Sharing out the kinetic energy in Li₄HeH₄¹⁷⁺ as a centred tetrahedron with a larger concentric inverted tetrahedron

Nucleus 1 (charge 2) is at the origin; nuclei 2–5 (charge 3) are 0.4 from the origin along (1,1,1), (1,−1,−1), (−1,1,−1) and (−1,−1,1); nuclei 6–9 (charge 1) are 0.6 from the origin along (−1,−1,−1), (−1,1,1), (1,−1,1) and (1,1,−1). They are held fixed. An electron in ℝ³, at distances r₁, …, r₉ from them, has H = −½Δ − 2/r₁ − 3/r₂ − 3/r₃ − 3/r₄ − 3/r₅ − 1/r₆ − 1/r₇ − 1/r₈ − 1/r₉ in atomic units. How well do fragments of fewer than 9 nuclei bound its ground energy E from below?

Bounds are rounded outwards (lower ones down, upper ones up). Gaps, and the percentages of them closed, come from the printed bounds.

The point group Td makes the sites within {2–5} and {6–9} equivalent. The distances are
site | to 1 | to 2–5 | to 6–9
1 | – | 0.4 (×4) | 0.6 (×4)
2 | 0.4 | 0.653 (×3) | 0.6 (×3), 1
6 | 0.6 | 0.6 (×3), 1 | 0.980 (×3)

If H is an average of Hamiltonians with charges on fewer sites, E is at least the average of their ground energies, since H's ground state is a trial state for each of these fragments. If each fragment's weight is shared among its images under Td, it's enough to match the total charges 2 on {1}, 12 on {2–5} and 4 on {6–9}. Single atoms do best with charge 18 each and the weights 1/9, 2/3 and 2/9, which gives E ≥ −162. For more sites, a search with linear programs picks weights, and charges in steps of 1. Beyond pairs it skips some sets of sites, favouring the most spread out. Pairs are certified in spheroidal coordinates, larger fragments by Birman–Schwinger.

With nearest-neighbour pairs:
−½Δ − 4/r₁ − 12/r₂ (sites 0.4 apart) ≥ −82.09, weight 1/2
−½Δ − 12/r₂ − 8/r₇ (sites 0.6 apart) ≥ −85.40, weight 1/2
The charges add up: (1/2)(4) = 2 on {1}; (1/2)(12) + (1/2)(12) = 12 on {2–5}; (1/2)(8) = 4 on {6–9}. So E ≥ −(1/2)(82.09) − (1/2)(85.40) ≥ −83.75.

With all pairs:
−½Δ − 9/r₁ − 9/r₆ (sites 0.6 apart) ≥ −57.00, weight 2/9
−½Δ − 9/r₂ − 9/r₃ (sites 0.653 apart) ≥ −55.34, weight 5/9
−½Δ − 9/r₂ − 9/r₆ (sites 1 apart) ≥ −49.60, weight 2/9
The charges add up: (2/9)(9) = 2 on {1}; (5/9)(18) + (2/9)(9) = 12 on {2–5}; (2/9)(9) + (2/9)(9) = 4 on {6–9}. So E ≥ −(2/9)(57.00) − (5/9)(55.34) − (2/9)(49.60) ≥ −54.44.

With triples:
−½Δ − 6/r₁ − 6/r₆ − 6/r₇ (sites 0.6, 0.6, 0.980 apart) ≥ −39.45, weight 1/3
−½Δ − 6/r₂ − 6/r₃ − 6/r₄ (sites 0.653, 0.653, 0.653 apart) ≥ −40.06, weight 2/3
The charges add up: (1/3)(6) = 2 on {1}; (2/3)(18) = 12 on {2–5}; (1/3)(12) = 4 on {6–9}. So E ≥ −(1/3)(39.45) − (2/3)(40.06) ≥ −39.86.

With quadruples:
−½Δ − 5/r₁ − 4/r₂ − 5/r₆ − 1/r₇ (sites 0.4, 0.6, 0.6, 1, 0.6, 0.980 apart) ≥ −32.94, weight 2/5
−½Δ − 6/r₂ − 6/r₃ − 6/r₄ (sites 0.653, 0.653, 0.653 apart) ≥ −40.06, weight 1/4
−½Δ − 6/r₂ − 5/r₃ − 5/r₄ − 4/r₆ (sites 0.653, 0.653, 1, 0.653, 0.6, 0.6 apart) ≥ −40.53, weight 1/4
−½Δ − 7/r₂ − 6/r₃ − 6/r₄ − 6/r₆ ≥ −52.80, weight 1/10
The charges add up: (2/5)(5) = 2 on {1}; (2/5)(4) + (1/4)(18) + (1/4)(16) + (1/10)(19) = 12 on {2–5}; (2/5)(6) + (1/4)(4) + (1/10)(6) = 4 on {6–9}. So E ≥ −(2/5)(32.94) − (1/4)(40.06) − (1/4)(40.53) − (1/10)(52.80) ≥ −38.61.

All 9 nuclei together, with 19 Sturmian shells each, give −34.6339 ≤ E ≤ −34.6267 in 3.4 s. Gaps are measured from −34.6267.
fragments | site sets tried | lower | gap/(−E) | previous gap closed | added time
atoms | 3 | −162 | 368% | – | –
nearest-neighbour pairs | 3 | −83.75 | 142% | 61% | 0.8 s
all pairs | 6 | −54.44 | 57% | 60% | 0.4 s
triples | 9 | −39.86 | 15% | 74% | 8.3 s
quadruples | 9 | −38.61 | 12% | 24% | 25 s

By weight, the chosen pairs are 0.718 apart, against 0.694 over all 36 pairs. Searching again without one pair and its equivalents takes −54.44 to −81.05 for {2,3}, −55.54 for {1,6} and −55.10 for {2,6}. The pair bound lets each fragment choose its own state, with these uncertified moments:
state | ⟨−½Δ⟩ | ⟨1/r⟩ at 1 | ⟨1/r⟩ at 2–5 | ⟨1/r⟩ at 6–9
{1,6}, charges 9, 9 | 36.3 | 5.18 | – | 5.18
{2,3}, charges 9, 9 | 37.0 | – | 5.13 | –
{2,6}, charges 9, 9 | 39.9 | – | 4.97 | 4.97
all 9 | 8.4 | 3.79 | 2.41 | 1.64
On average they pay 37.5 of kinetic energy for 91.9 of attraction, where the real state pays 8.4 for 43.0.